Contact forces on a line: energy bounds for AAAAABB with masses 2 : 1

Particles on a continuous line, at zero total momentum, have H = Σpᵢ²/2mᵢ − Σgᵢⱼ δ(xᵢ − xⱼ), with ħ = 1, masses m_A = 2 and m_B = 1, and couplings g_AA = 1, g_AB = 1 and g_BB = −1. Like particles are bosons. Bound the bottom E of the spectrum of AAAAABB, and test its stability.

Bounds given as decimals are rounded outwards (lower ones down, upper ones up), and decimal values of ε down. Percentages come from the printed numbers.

Pairs. If the kinetic energy is shared out as Σaᵢⱼpᵢⱼ², with pᵢⱼ conjugate to xᵢ − xⱼ, each attractive pair contributes at least −g²/4a. With μ the reduced mass, the naive a = 1/(12μ) drops the pairs' overall motion, and Hall and Post's a = (mᵢ + mⱼ)/(2μΣm) does not. Their optimized version also mixes spectators' momenta into each pᵢⱼ (particles are numbered alphabetically). Percentages are gaps to the best upper bound, relative to its size.
The attractive pairs AA and AB get a = (1/12, 1/8) and E ≥ 10 × (−3) + 10 × (−2) = −50 (150%), or a = (1/6, 3/16) and E ≥ 10 × (−3/2) + 10 × (−4/3) = −85/3 (42%). With p₁₂ = (p₁ − p₂)/2 and p₁₆ = (p₁ − p₆)/2 + (11/64)(p₂ + p₃ + p₄ + p₅) + (13/64)p₇, the shares can be a = (0.1653, 0.2014), rounded down, and E ≥ −27.54 (38%).

Orderings. Cut space into the orderings of the particles, and split each contact's g into shares y and y′ for the two orderings that meet there. In one ordering, give the particles numbers u that step up by y from left to right. Completing the squares |∂ᵢΨ + 2mᵢuᵢΨ|², with Σmu shifted to 0, absorbs those shares and leaves the energy ε = −2[Σmu² − (Σmu)²/Σm], so E ≥ min ε. One choice is y = g/2. Another is Barta's, 2mᵢuᵢ = −∂ᵢ ln ψ for ψ = exp(−Σκᵢⱼ|xᵢ − xⱼ|) with κ = μg, and then ε is ψ's local energy. Mirror images are counted together.
Here κ = 1 (AA), 2/3 (AB) and −1/2 (BB).
ordering | ε for y = g/2 | 2mu from ψ | its ε
AAAAABB | −371/24 | −16/3, −10/3, −4/3, 2/3, 8/3, 23/6, 17/6 | −283/12
AAAABAB | −67/3 | −16/3, −10/3, −4/3, 2/3, 5/2, 4, 17/6 | −259/12
AAAABBA | −97/8 | −16/3, −10/3, −4/3, 2/3, 5/2, 3/2, 16/3 | −785/36
AAABAAB | −185/8 | −16/3, −10/3, −4/3, 7/6, 2, 4, 17/6 | −721/36
AAABABA | −155/6 | −16/3, −10/3, −4/3, 7/6, 2, 3/2, 16/3 | −81/4
AAABBAA | −251/24 | −16/3, −10/3, −4/3, 7/6, 1/6, 10/3, 16/3 | −251/12
AABAAAB | −137/6 | −16/3, −10/3, −1/6, 0, 2, 4, 17/6 | −227/12
AABAABA | −611/24 | −16/3, −10/3, −1/6, 0, 2, 3/2, 16/3 | −689/36
AABABAA | −27 | −16/3, −10/3, −1/6, 0, 1/6, 10/3, 16/3 | −713/36
ABAAAAB | −515/24 | −16/3, −3/2, −2, 0, 2, 4, 17/6 | −73/4
ABAAABA | −24 | −16/3, −3/2, −2, 0, 2, 3/2, 16/3 | −665/36
BAAAAAB | −19 | −17/6, −4, −2, 0, 2, 4, 17/6 | −649/36
Halving is limited by AABABAA, where u = (0, 1/2, 1, 3/2, 2, 5/2, 3) and E ≥ −2[81/2 − 18²/12] = −27 (35%). Barta's choice is limited by AAAAABB, and gives E ≥ −283/12 (18%).

Best shares. Maximizing min ε, with y + y′ ≥ g at each contact, is a convex problem, whose solution is rounded here. The last column compares its multipliers with the orderings' probabilities in the best one-term trial state, each rounded so that they add up to 1.
ordering | y | ε | probability
AAAAABB | 0.5, 0.5, 0.5, 0.5, 0.96, −0.5 | −20.00 | 0.134 / 0.115
AAAABAB | 0.5, 0.5, 0.5, 0.802, 0.04, 0.338 | −20.00 | 0.111 / 0.104
AAAABBA | 0.5, 0.5, 0.5, 0.938, −0.5, 0.662 | −20.01 | 0.058 / 0.057
AAABAAB | 0.5, 0.5, 0.664, 0.198, 0.5, 0.403 | −20.00 | 0.107 / 0.105
AAABABA | 0.5, 0.5, 0.776, 0.062, 0.236, 0.597 | −20.00 | 0.057 / 0.057
AAABBAA | 0.5, 0.5, 0.858, −0.5, 0.764, 0.5 | −20.01 | 0.046 / 0.047
AABAAAB | 0.5, 0.536, 0.336, 0.5, 0.5, 0.452 | −20.00 | 0.113 / 0.115
AABAABA | 0.5, 0.632, 0.224, 0.5, 0.305, 0.548 | −20.01 | 0.062 / 0.063
AABABAA | 0.5, 0.695, 0.142, 0.142, 0.695, 0.5 | −19.99 | 0.025 / 0.026
ABAAAAB | 0.419, 0.464, 0.5, 0.5, 0.5, 0.5 | −20.01 | 0.134 / 0.142
ABAAABA | 0.5, 0.368, 0.5, 0.5, 0.368, 0.5 | −19.99 | 0.037 / 0.039
BAAAAAB | 0.581, 0.5, 0.5, 0.5, 0.5, 0.581 | −20.00 | 0.116 / 0.130
So E ≥ −20.01, and with six decimals in y, E ≥ −19.998 (0.17%, 0.1 s).

Upper bounds. The state exp(−Σ c × gap between neighbours) is continuous if each rate c depends only on the two groups that the gap separates, and an ordering then has weight Π1/c, as does its mirror image.
Barta's ψ has c = 16/3 (A|AAAABB), 17/6 (B|AAAAAB), 26/3 (AA|AAABB), 41/6 (AB|AAAAB), 20/3 (BB|AAAAA), 10 (AAA|AABB), 53/6 (AAB|AAAB) and 28/3 (ABB|AAAA), and the weighted mean of its ε gives E ≤ −19.88. Rates (5.3, 2.9, 8.6, 7, 6.3, 9.9, 9, 9.1) give −19.940, and a sum of six such terms gives −19.965 (7.5 s).

Result. The same method bounds the fragments, whose energies are the break-up thresholds. For the whole cluster, −19.998 ≤ E ≤ −19.965. The thresholds obey E(AAAAAB) ≥ −15.491, E(AAAABB) ≥ −11.461, E(AAAAA) + E(BB) ≥ −10.000 and E(AAAAB) + E(AB) ≥ −8.962, and the rest are no lower than the last, so AAAAABB is stable by at least 4.4.